Moment hierarchy for a compass-type model on the bilayer square lattice, K = (1, 1)

Spins 1/2 with Pauli matrices σ = (X, Y, Z) sit on the infinite bilayer square lattice. Its 2D cell has two sites (A1, A2), and A1(1,0) is A1 shifted by (1,0) cells. Each cell's five bonds form two symmetry classes:
class 1, K₁ = 1: x-bonds A1–A1(1,0), A1–A1(0,1); y-bonds A2–A2(1,0), A2–A2(0,1) (in a layer, making separate nets)
class 2, K₂ = 1: z-bond A1–A2 (rungs, making dimers)
H = Σ K σᵞᵢσᵞⱼ counts each bond once. Here γ is the bond's own axis. Bound the ground-state energy per site, e.

Bounds and proved ranges are rounded outwards (lower ends down, upper ends up), and a tiny safety margin can shift even round values. Gaps and percentages come from the printed numbers.

Let k₁, k₂ be the means of ⟨σᵞσᵞ⟩ over each class. Then e = 2k₁ + 0.5 k₂. A symmetry that permutes the bonds' axes permutes X, Y and Z with them, by a rotation that includes time reversal if the permutation is odd. Squares give a first bound. Products are symmetrized, so that anticommuting strings cancel, and a string outside H is bounded by ±1.
Call A1 site 0 and A1(1,0), A1(−1,0), A1(0,1), A1(0,−1), A2 sites 1 to 5, with T₁ = X₀X₁+X₀X₂+X₀X₃+X₀X₄ and T₂ = Z₀Z₅. For V = 4.1 + T₁ + T₂,
  0 ≤ V² = 16.81 + 8.2 T₁ + 8.2 T₂ + T₁² + 2T₁T₂ + T₂².
On average T₁ = 4k₁, T₂ = k₂, T₁² ≤ 16, T₁T₂ = 0 and T₂² = 1, so 32.8 k₁ + 8.2 k₂ ≥ −33.81.
Multiplying by 5/82 gives e ≥ −2.0616.

Any state bounds e from above. These repeat a unit along the given cell vectors, perhaps with commuting or disjoint gates on top, so that interval arithmetic can evaluate them on the infinite lattice.
optimized unit | repeated by | e ≤
four unentangled spins | (1,1) (1,−1) | −2 + 10⁻⁶
four spins with 10 commuting gates exp(−iθSᶻSᶻ), one a bond, in local axes | (1,1) (1,−1) | −2.0312
one 16-site cluster | (2,−2) (1,3) | −2.0312
one 12-site cluster joined by three 4-site gates | (2,0) (1,−3) | −2.0312

The matrix ⟨P†Q⟩ over any list of operators is positive semidefinite in every state. A ground state averaged over symmetries keeps its energy, so entries can be equated under translations and 16 point operations, and many vanish or coincide by spin symmetries and time reversal. Optimizing over the remaining entries, or moments, is a semidefinite program, whose dual certificate is verified in interval arithmetic. The list is centred on A1, with 1 included, and reach is the sum of an operator's sites' distances from the centre, in bonds. For example, with A1, A1(1,0), A2, A1(−1,0) as sites 0 to 3, the matrix's real part includes
P \ Q | X₀ | X₁ | X₃ | iY₀Z₂
X₀ | 1 | k₁ | k₁ | −k₂
X₁ | k₁ | 1 | ⟨X₁X₃⟩ | 0
X₃ | k₁ | ⟨X₁X₃⟩ | 1 | 0
iY₀Z₂ | −k₂ | 0 | 0 | 1

rung | operators added (how many) | moments | e ≥ | relative gap to −2.0312 | uncertified k₁, k₂ | seconds
1 | X, Y, Z to reach 1 (18); H's own bond strings to reach 1 (5) | 4 | −2.0616 | 1.5% | −0.97, −0.24 | <0.1
2 | X, Y, Z to reach 8 (774); H's own bond strings to reach 9 (205) | 289 | −2.0616 | 1.5% | −0.97, −0.24 | 1
3 | other Pauli strings on bonds to reach 13 (3400) | 482 | −2.0341 | 0.14% | −0.98, −0.14 | 3
4 | products of spins two steps apart to reach 4 (828) | 870 | −2.0325 | 0.064% | −0.98, −0.13 | 5
5 | three-spin products to reach 3 (810) | 1215 | −2.0314 | 0.0098% | −0.98, −0.13 | 7
6 | H's own bond strings to reach 11 (305); other Pauli strings on bonds to reach 15 (4520); products of spins two steps apart to reach 6 (1908); three-spin products to reach 7 (4212) | 2580 | −2.0314 | 0.0098% | −0.98, −0.13 | 38
Three-spin products live on connected triples.

Starting from rung 5's −2.0314, each group of operators is either dropped or extended by one shell, and the extensions' gains were used to choose rung 6:
operators | e ≥ if dropped | next reach (how many) | moments | e ≥ if extended
X, Y, Z | −2.0314 | not run | – | –
H's own bond strings | −2.0314 | 11 (305) | 1386 | −2.0314
other Pauli strings on bonds | −2.0314 | 15 (4520) | 1293 | −2.0314
products of spins two steps apart | −2.0314 | 6 (1908) | 1451 | −2.0314
three-spin products | −2.0325 | 4 (1026) | 1325 | −2.0314

Rung 5 raises the −2.0616 worked out above to −2.0314, with a separate certificate that isn't printed. So −2.0314 ≤ e ≤ −2.0312. Diagonalizing 16 sites with periods (2,2) (2,−2) gives an uncertified −2.0313. Minimizing and maximizing a mean under rung 5 and e ≤ −2.0312 bounds it too.
symmetry-averaged mean | rung 6, uncertified | best trial state | proved range
k₁ | −0.984 | −0.984 | −0.987 to −0.982
k₂ | −0.126 | −0.125 | −0.135 to −0.117

At other values of K₂, rung 5 and a state with commuting gates, its repeating unit and angles chosen afresh for each row, give these bounds, beside the rung's uncertified means:
K₂ | e ≥ | e ≤ | relative gap | k₁ | k₂
0.25 | −2.0020 | −2.0019 | 0.0050% | −1.00 | −0.03
0.5 | −2.0079 | −2.0078 | 0.0050% | −1.00 | −0.06
0.75 | −2.0177 | −2.0175 | 0.0099% | −0.99 | −0.09
1.25 | −2.0491 | −2.0488 | 0.015% | −0.98 | −0.16
1.5 | −2.0708 | −2.0703 | 0.024% | −0.96 | −0.19
2 | −2.1265 | −2.1249 | 0.075% | −0.94 | −0.26